Hydrogen in a lens-shaped cavity and an electric field

Hard paraboloids keep an electron to r + z < 2 and r − z < 3, with H = −½∇² − 1/r − 0.2z, in atomic units. Enclose E, the lowest level with L_z = 1, in the 3D continuum.

Bounds are rounded outwards (lower ones down, upper ones up), as are the least and greatest ratios before they are added. Gaps come from the printed numbers.

The cavity runs from z = −1.5 to 1, so the free atom gives E ≥ −0.125 − 0.2.

With ξ = r + z, η = r − z and ψ = (x + iy) f(ξ)g(η), r(H − ε)ψ/ψ = α(ξ) + β(η) − 1, where
  αf = −ξf″ − 2f′ + (−0.05ξ² − ½εξ)f,
  βg = −ηg″ − 2g′ + (0.05η² − ½εη)g.
For positive f and g that vanish at the wall, min α + min β ≥ 1 proves E ≥ ε, and max α + max β ≤ 1 proves E ≤ ε, since (H − ε)ψ/ψ then has one sign (Barta). Put ξ = 2t in f and η = 3t in g, with derivatives in t from now on. When a quotient's numerator and denominator are expanded in t^j(1 − t)^(n − j), it is a weighted mean of the ratios of their coefficients.

At ε = 2.2:
  αf = −½t f″ − f′ − (2.2t + 0.2t²)f, and a finite α needs f″(1) = −2f′(1),
  f = (1 − t)(8 − 4t² + t³) = 8 − 8t − 4t² + 5t³ − t⁴,
  α = (8 + 2.4t − 11.6t² + 8.8t³ − 1.4t⁴ − 0.2t⁵)/(8 − 4t² + t³),
  with ratios 8/8 ≈ 1.000, 42.4/40 ≈ 1.060, 78/76 ≈ 1.026, 68.4/69 ≈ 0.991, 31/30 ≈ 1.033, 6/5 ≈ 1.200.
  3βg = −t g″ − 2g′ − (9.9t − 1.35t²)g, and a finite β needs g″(1) = −2g′(1),
  g = (1 − t)(10 + 9t − 10t² − 2t³ + 2t⁴) = 10 − t − 19t² + 8t³ + 4t⁴ − 2t⁵,
  β = (2 + 17t − 55.6t² + 51.15t³ + 6.3t⁴ − 22.5t⁵ + 2.7t⁶)/[3(10 + 9t − 10t² − 2t³ + 2t⁴)],
  with ratios 2/30 ≈ 0.067, 29/207 ≈ 0.140, 59.4/555 ≈ 0.107, 38.75/744 ≈ 0.052, 26.15/528 ≈ 0.050, 18.15/189 ≈ 0.096, 1.05/27 ≈ 0.039.
Since 0.99 + 0.03 > 1, E ≥ 2.2.

At ε = 2.4:
  αf = −½t f″ − f′ − (2.4t + 0.2t²)f,
  f = (1 − t)(11 − 4t² − t³ + t⁴) = 11 − 11t − 4t² + 3t³ + 2t⁴ − t⁵,
  α = (11 − 3.4t + 2.8t² − 5.4t³ + 3.2t⁴ − 2.2t⁵ − 0.2t⁶)/(11 − 4t² − t³ + t⁴),
  with ratios 11/11 ≈ 1.0000, 62.6/66 ≈ 0.9485, 150.8/161 ≈ 0.9366, 191.8/203 ≈ 0.9448, 134.8/139 ≈ 0.9698, 48.2/49 ≈ 0.9837, 5.8/7 ≈ 0.8286.
  6βg = −2t g″ − 4g′ − (21.6t − 2.7t²)g,
  g = (1 − t)(6 + 7t − 6t² − 3t³ + 2t⁴) = 6 + t − 13t² + 3t³ + 5t⁴ − 2t⁵,
  β = (−4 + 22.4t − 55t² + 28.5t³ + 48.6t⁴ − 51.3t⁵ + 5.4t⁶)/[6(6 + 7t − 6t² − 3t³ + 2t⁴)],
  with ratios −4/36 ≈ −0.1111, −1.6/258 ≈ −0.0062, −3/714 ≈ −0.0042, −47.5/978 ≈ −0.0486, −31.9/702 ≈ −0.0454, −0.6/252 ≈ −0.0024, −5.4/36 ≈ −0.1500.
Since 1.000 − 0.002 < 1, E ≤ 2.4.

Polynomials fitted to flatten α and β do better, and are checked exactly. Numerical solutions guide the fits and each ε. The ranges are taken at ε ≈ E, and gaps are relative to the rise 2.44 above the free level. Degree 2 gave no enclosure.
degree | range of α | range of β | lower | upper | relative gap | seconds
3 | 0.43 | 0.62 | 2.0 | 3.3 | 0.53 | 0.1
4 | 0.049 | 0.15 | 2.20 | 2.43 | 0.094 | 0.1
6 | 6.2e-4 | 0.0035 | 2.3169 | 2.3213 | 0.0018 | 0.1
8 | 4.1e-6 | 3.2e-5 | 2.319087 | 2.319126 | 1.6e-5 | 0.2
11 | 1.2e-10 | 3.3e-8 | 2.319106273 | 2.319106309 | 1.5e-8 | 0.2
α and β approach the separation constants 0.9855 and 0.0145 (uncertified).

Varying the limit on r + z:
limit on r + z | lower | upper
1.4 | 3.51818 | 3.51819
1.8 | 2.63601 | 2.63602
2 | 2.31910 | 2.31911
2.8 | 1.48840 | 1.48841